Driven Jaynes–Cummings model with a Kerr term: seventh level of a sector

A doublet (σz = ±1, σ₊ = σ₋† = |↑⟩⟨↓|) couples to an untruncated oscillator a. In units of a's quantum,
H = a†a + 0.25σz + 0.02a†²a² + 0.6(aσ₊ + a†σ₋) + 1.5(σ₊ + σ₋).
Enclose the seventh-lowest eigenvalue E among the states that H connects to |0,↓⟩ (no quanta).

Bounds are rounded outwards (lower ones down, upper ones up). Gaps come from the printed numbers.

aσ₊ annihilates |0,↓⟩, and σ₊ and a†σ₋ alternately generate |0,↓⟩, |0,↑⟩, |1,↓⟩, |1,↑⟩, |2,↓⟩, …. In this chain d(n) = ⟨n|H|n⟩ and β(n) = ⟨n−1|H|n⟩², counting sites from 0.
|j,↓⟩: d(2j) = 0.02j² + 0.98j − 0.25, β(2j) = 0.36j.
|j,↑⟩: d(2j+1) = 0.02j² + 0.98j + 0.25, β(2j+1) = 2.25.
Thus d = −0.25, 0.25, 0.75, 1.25, 1.79, 2.29, 2.87, 3.37, … and β = 0, 2.25, 0.36, 2.25, 0.72, 2.25, 1.08, 2.25, ….

For any weight q > 0, a link can lower the energy by at most qψ(n)² + (β/q)ψ(n−1)², by a completed square. So H ≥ diag R, with R(n) = d(n) − q(n) − β(n+1)/q(n+1) and q(0) = 0. For the tail, q(2j) = 0.4j and q(2j+1) = 2 give
R(2j) = 0.02j² + 0.98j − 0.25 − 0.4j − 1.125 = 0.02j² + 0.58j − 1.375,
R(2j+1) = 0.02j² + 0.98j + 0.25 − 2 − 0.9 = 0.02j² + 0.98j − 2.65.
Beyond site 14, R(n) ≥ R(16) = 4.545 ≥ x = 2.668, so there the pivots of H − x, eliminated inwards by p(n) = d(n) − x − β(n+1)/p(n+1), are at least q(n). From q(15) = 2, rounding down:
p(14): 4.922 − 2.25/2 → 3.797
p(13): 4.182 − 2.52/3.797 → 3.518
p(12): 3.682 − 2.25/3.518 → 3.042
p(11): 2.982 − 2.16/3.042 → 2.271
p(10): 2.482 − 2.25/2.271 → 1.491
p(9): 1.822 − 1.8/1.491 → 0.614
p(8): 1.322 − 2.25/0.614 → −2.343
p(7): 0.702 + 1.44/2.343 → 1.316
p(6): 0.202 − 2.25/1.316 → −1.508
p(5): −0.378 + 1.08/1.508 → 0.338
p(4): −0.878 − 2.25/0.338 → −7.535
p(3): −1.418 + 0.72/7.535 → −1.323
p(2): −1.918 + 2.25/1.323 → −0.218
p(1): −2.418 + 0.36/0.218 → −0.767
p(0): −2.918 + 2.25/0.767 → 0.015
With six negative pivots, Sylvester's law of inertia allows at most six levels below x, so E ≥ 2.668.

Cutting the chain after site 14 can only raise each level (Ritz). At x = 2.67, rounding up:
p(14): 4.92 → 4.92
p(13): 4.18 − 2.52/4.92 → 3.668
p(12): 3.68 − 2.25/3.668 → 3.067
p(11): 2.98 − 2.16/3.067 → 2.276
p(10): 2.48 − 2.25/2.276 → 1.492
p(9): 1.82 − 1.8/1.492 → 0.614
p(8): 1.32 − 2.25/0.614 → −2.344
p(7): 0.7 + 1.44/2.344 → 1.315
p(6): 0.2 − 2.25/1.315 → −1.511
p(5): −0.38 + 1.08/1.511 → 0.335
p(4): −0.88 − 2.25/0.335 → −7.596
p(3): −1.42 + 0.72/7.596 → −1.325
p(2): −1.92 + 2.25/1.325 → −0.221
p(1): −2.42 + 0.36/0.221 → −0.791
p(0): −2.92 + 2.25/0.791 → −0.075
Seven are negative, so E < 2.67.

Likewise, with more digits and enough sites to converge, for levels 1 to 8:
level | uncoupled | lower | upper
1 | −0.25 | −1.6246 | −1.6245
2 | 0.25 | −0.6819 | −0.6818
3 | 0.75 | 0.2906 | 0.2907
4 | 1.25 | 1.2613 | 1.2614
5 | 1.79 | 1.5465 | 1.5466
6 | 2.29 | 2.2769 | 2.2770
7 | 2.87 | 2.6687 | 2.6688
8 | 3.37 | 3.3426 | 3.3427
Levels 4 and 5 stay at least 0.285 apart.

Levels 6 to 8 have the mean spacing D ≈ 0.533. Each row is a separate certificate, whose pivots keep more digits than the worked ones.
last site kept | lower (pivots) | upper (chain cut there) | gap/D | time
6 | 0.47 (tail) | 4.19 | 7.0 | 3 ms
7 | 1.26 (tail) | 3.68 | 4.5 | 4 ms
9 | 2.02 (tail) | 2.85 | 1.6 | 4 ms
12 | 2.6646 | 2.6720 | 0.014 | 4 ms
14 | 2.66867 | 2.66885 | 3.4e-4 | 4 ms
17 | 2.668792667 | 2.668792725 | 1.1e-7 | 4 ms
(tail): set by the least R further out.

The uncertified eigenvector's largest weights are 33.0% on |1,↑⟩, 25.7% on |1,↓⟩ and 8.2% on |2,↑⟩, with ⟨a†a⟩ ≈ 1.91 and ⟨σz⟩ ≈ 0.213.